The ground-state spin of Cr₈ as a square antiprism

All 8 sites are Cr³⁺ (s = 3/2). H = Σ J Sᵢ·Sⱼ over 16 bonds (model values, cm⁻¹):
J = 10 on 1–2, 1–4, 2–3, 3–4, 5–6, 5–8, 6–7, 7–8
J = 4 on 1–5, 1–6, 2–6, 2–7, 3–7, 3–8, 4–5, 4–8
Without diagonalizing, which total spin from 0 to 12 has the least energy E(S)? M is the total Sᶻ.

Bounds are rounded outwards (lower ones down, upper ones up). Differences and the percentage come from the printed bounds.

Lieb–Mattis fails on the loop 1–2–6–1, with its 3 antiferromagnetic bonds. A best collinear state turns 2, 4, 5, 7 down and frustrates 1–6, 2–7, 3–8, 4–5, for an energy −252 + 2×36 = −180 and |M| = 0.

S(A) sums the spins on the sites A, and a ⊗ b → c gives the sizes of two spins and of their sum. In a coupled state Sᵢ acts as gᵢS(A) (projection theorem), with g = 1 at first. Joining A to B adds the energy K times the product S(A)·S(B), where K = Σ J gᵢgⱼ over the bonds between them:
  Align S(1,3) to 3: g = 1/2.
  Align S(2,4) to 3: g = 1/2.
  Align S(5,7) to 3: g = 1/2.
  Align S(6,8) to 3: g = 1/2.
  S(1,3) with S(2,4), 3 ⊗ 3 → 0: product (0 − 12 − 12)/2 = −12, K = 4×10×(1/2)×(1/2) = 10, energy −120.
  S(5,7) with S(6,8), 3 ⊗ 3 → 0: product (0 − 12 − 12)/2 = −12, K = 4×10×(1/2)×(1/2) = 10, energy −120.
So min E ≤ −2×120 = −240, with S = 0. A matrix-product state certifies E(0) ≤ −240.63. Any sector with a lower bound above that is out.

Split H − 25M into solvable pieces and their symmetry images, whose minima add up to a lower bound. M′ is a piece's own M:
  S(1,2,6)² − 3M′ is least at spin 1/2: 0.75 − 3×(1/2) = −0.75 [8 images]
  8 S(1,3)·S(2,4) − 16M′ is least at 3 ⊗ 3 → 1: 8×(−11) − 16×1 = −104; likewise S(5,7)·S(6,8)
Bonds in several pieces get their full J: 8 + 2 = 10 on 1–2; 2×2 = 4 on 1–5 (and bonds equivalent by symmetry). The pieces' fields total 16 + 3×3 = 25 on every site. Subtract the squares' s(s+1) terms, 90. The sum is −8×0.75 − 2×104 − 90 = −304, so at M = S, E(S) ≥ −304 + 25S. That reaches −240.63 at S ≈ 2.53, and excludes S ≥ 3.

A moment bound minimizes ⟨H⟩ requiring only ⟨O†O⟩ ≥ 0 for spin polynomials O of a given degree (at degree 3, scalars and vectors on connected sites), and that S² acts as S(S+1) in the moments used. Optimality adds two facts about a sector's lowest state: ⟨[H, Sᵢ·Sⱼ×Sₖ]⟩ = 0, and ⟨[O, [H, O]]⟩ ≥ 0 for O = Σ c Sᵢ·Sⱼ. Certified bounds on E(S) (costs are for S = 0), with a dash where one wasn't run:
S | multiplets | degree 1 (4 moments, <0.1 s) ≥ | degree 2 (42, <0.1 s) ≥ | + optimality (42, <0.1 s) ≥ | + degree 3 (258, 0.5 s) ≥ | trial ≤
0 | 364 | −300.01 | −241.00 | −240.97 | −240.65 | −240.63
1 | 1000 | −294.01 | −233.52 | −233.30 | −232.66 | −230.67
2 | 1400 | −282.01 | −219.56 | – | – | –
The spins not listed are already excluded.

Degree 1 removes none; degree 2 removes S = 1 and 2. E(0) is enclosed to 0.02 cm⁻¹ (0.0083% of 240.63). So the ground state has S = 0, as the collinear state suggests. The lowest level of another spin lies between −232.66 + 240.63 = 7.97 and −230.67 + 240.65 = 9.98 cm⁻¹ higher.

Uncertified, symmetrized ⟨Sᵢ·Sⱼ⟩ at S = 0 in the last relaxation (trial state in brackets), for one bond of each symmetry class: −2.99 (−2.99) on 1–2, −0.04 (−0.04) on 1–5.